Temple and Lehmann bounds for a Cornell potential with a Gaussian contact term for bottomonium in the s wave

In the continuum in three dimensions, H = −0.2∇² + V(r), in GeV and GeV⁻¹, for two quarks of mass 5, with V(r) = −0.5/r + 0.18r − 0.6e^(−r²). Bound the lowest level E with ℓ = 0, using N-term polynomials in r times r e^(−1.75r) or in r² times r e^(−r²) as reduced radial functions. Errors are relative to the kinetic energy.

Bounds are rounded outwards (lower ones down, upper ones up), and Temple's parameter ρ is rounded down. Errors and the gap come from the printed numbers.

Temple's bound, E ≥ ⟨H⟩ − σ²/(ρ − ⟨H⟩) with σ² = ⟨H²⟩ − ⟨H⟩², follows from (H − E)(H − ρ) ≥ 0. It needs a ρ above ⟨H⟩ and no higher than the rest of this sector's spectrum. Interval arithmetic shows V ≥ 0.7168 − 1.272/r. That Coulomb potential, a constant plus 0.2[−b/r] with b = 6.36, adds 0.2[−b²/(2n + 2)²] to that constant for n nodes. It therefore has its second level at 0.7168 + 0.2[−(6.36/4)²] ≈ 0.2112, so take ρ = 0.21. For reference, node counting gives −0.44007446 < E < −0.44007445, with a kinetic energy near 0.672. The tables give the N-term Ritz upper bound, that state's variance and Temple bound, and Lehmann's lower bound. Brackets give errors from the middle of the node count's interval.

For u = r e^(−1.75r), Hu/u = 0.2/r − 0.6125 + 0.18r − 0.6e^(−r²). ⟨1/r⟩ = 7/4 = 1.75, ⟨r⟩ = 6/7 ≈ 0.8571429 and ⟨e^(−r²)⟩ ≈ 0.5297124, so ⟨H⟩ ≈ −0.426042. The square is 0.04/r² − 0.245/r + 0.44715625 − 0.2205r + 0.0324r² − 0.24e^(−r²)/r + 0.735e^(−r²) − 0.216r e^(−r²) + 0.36e^(−2r²), so ⟨H²⟩ ≈ 0.2450000 − 0.4287500 + 0.4471563 − 0.1890000 + 0.0317388 − 0.2986023 + 0.3893386 − 0.0685108 + 0.1314357 ≈ 0.259806 and σ² ≈ 0.07829. Temple subtracts 0.07829/0.6360 ≈ 0.1231.
With u normalized and ru added, the matrices of 1, H and H² are S ≈ [[1, 0.857143], [0.857143, 0.979592]], H ≈ [[−0.426042, −0.338981], [−0.338981, −0.120379]] and G ≈ [[0.259806, 0.0248411], [0.0248411, 0.487839]]. From the unrounded entries, Ritz's equation is λ² − 0.177155λ − 0.259790 ≈ 0. Lehmann's bound, the best Temple bound in the span, is the root below ρ of det(G − ρH − λ(H − ρS)), here λ² − 5.49932λ − 2.74488 ≈ 0.
N | Ritz | its σ² | its Temple bound | Lehmann
1 | −0.426 (2.1%) | 0.0783 | −0.550 (16%) | −0.550 (16%)
2 | −0.4287 (1.7%) | 0.123 | −0.622 (27%) | −0.461 (3.1%)
3 | −0.4370 (0.46%) | 0.0236 | −0.474 (5.0%) | −0.4463 (0.93%)
4 | −0.43977 (0.045%) | 0.000916 | −0.4412 (0.17%) | −0.4412 (0.17%)
6 | −0.440022 (0.0078%) | 0.00233 | −0.4437 (0.54%) | −0.44072 (0.096%)
8 | −0.4400649 (0.0014%) | 0.0001787 | −0.44034 (0.040%) | −0.440121 (0.0069%)
At N = 8 (2.6 s), the Ritz state's innermost 1% of probability carries 73% of σ², and its outermost 1% carries 5%. The node count's ρ = 0.376 would take Lehmann's bound to −0.440092 (0.0026%).

For u = r e^(−r²), Hu/u = −0.5/r + 1.2 + 0.18r − 0.8r² − 0.6e^(−r²). ⟨1/r⟩ = 2√2/√π ≈ 1.59577, ⟨r⟩ = √2/√π ≈ 0.797885, ⟨r²⟩ = 3/4 = 0.75 and ⟨e^(−r²)⟩ = 2√6/9 ≈ 0.544331, so ⟨H⟩ ≈ −0.380864. The square is 0.25/r² − 1.2/r + 1.26 + 1.232r − 1.8876r² − 0.288r³ + 0.64r⁴ + 0.6e^(−r²)/r − 1.44e^(−r²) − 0.216r e^(−r²) + 0.96r²e^(−r²) + 0.36e^(−2r²), so ⟨H²⟩ ≈ 1.00000 − 1.91492 + 1.26000 + 0.98299 − 1.41570 − 0.22979 + 0.60000 + 0.63831 − 0.78384 − 0.07660 + 0.26128 + 0.12728 ≈ 0.44901 and σ² ≈ 0.30395. Temple subtracts 0.30395/0.59086 ≈ 0.5144.
Adding r²u gives S ≈ [[1, 0.75], [0.75, 0.9375]], H ≈ [[−0.380864, −0.268622], [−0.268622, 0.0929038]] and G ≈ [[0.449012, 0.218711], [0.218711, 0.492084]]. From the unrounded entries, Ritz's equation is λ² − 0.370073λ − 0.286778 ≈ 0. Lehmann's is λ² − 0.830285λ − 1.45069 ≈ 0.
N | Ritz | its σ² | its Temple bound | Lehmann
1 | −0.380 (8.9%) | 0.304 | −0.896 (68%) | −0.896 (68%)
2 | −0.381 (8.8%) | 0.3133 | −0.912 (70%) | −0.859 (62%)
3 | −0.418 (3.3%) | 0.267 | −0.844 (60%) | −0.725 (42%)
4 | −0.4208 (2.9%) | 0.2683 | −0.847 (61%) | −0.720 (42%)
6 | −0.429 (1.6%) | 0.247 | −0.816 (56%) | −0.677 (35%)
8 | −0.4328 (1.1%) | 0.231 | −0.793 (53%) | −0.657 (32%)
At N = 8 (0.2 s), the Ritz state's innermost 1% of probability carries 82% of σ², and its outermost 1% carries 1%.

With ρ = 0.21, the tables give at best −0.440121 ≤ E ≤ −0.4400649, a gap of 0.0083%.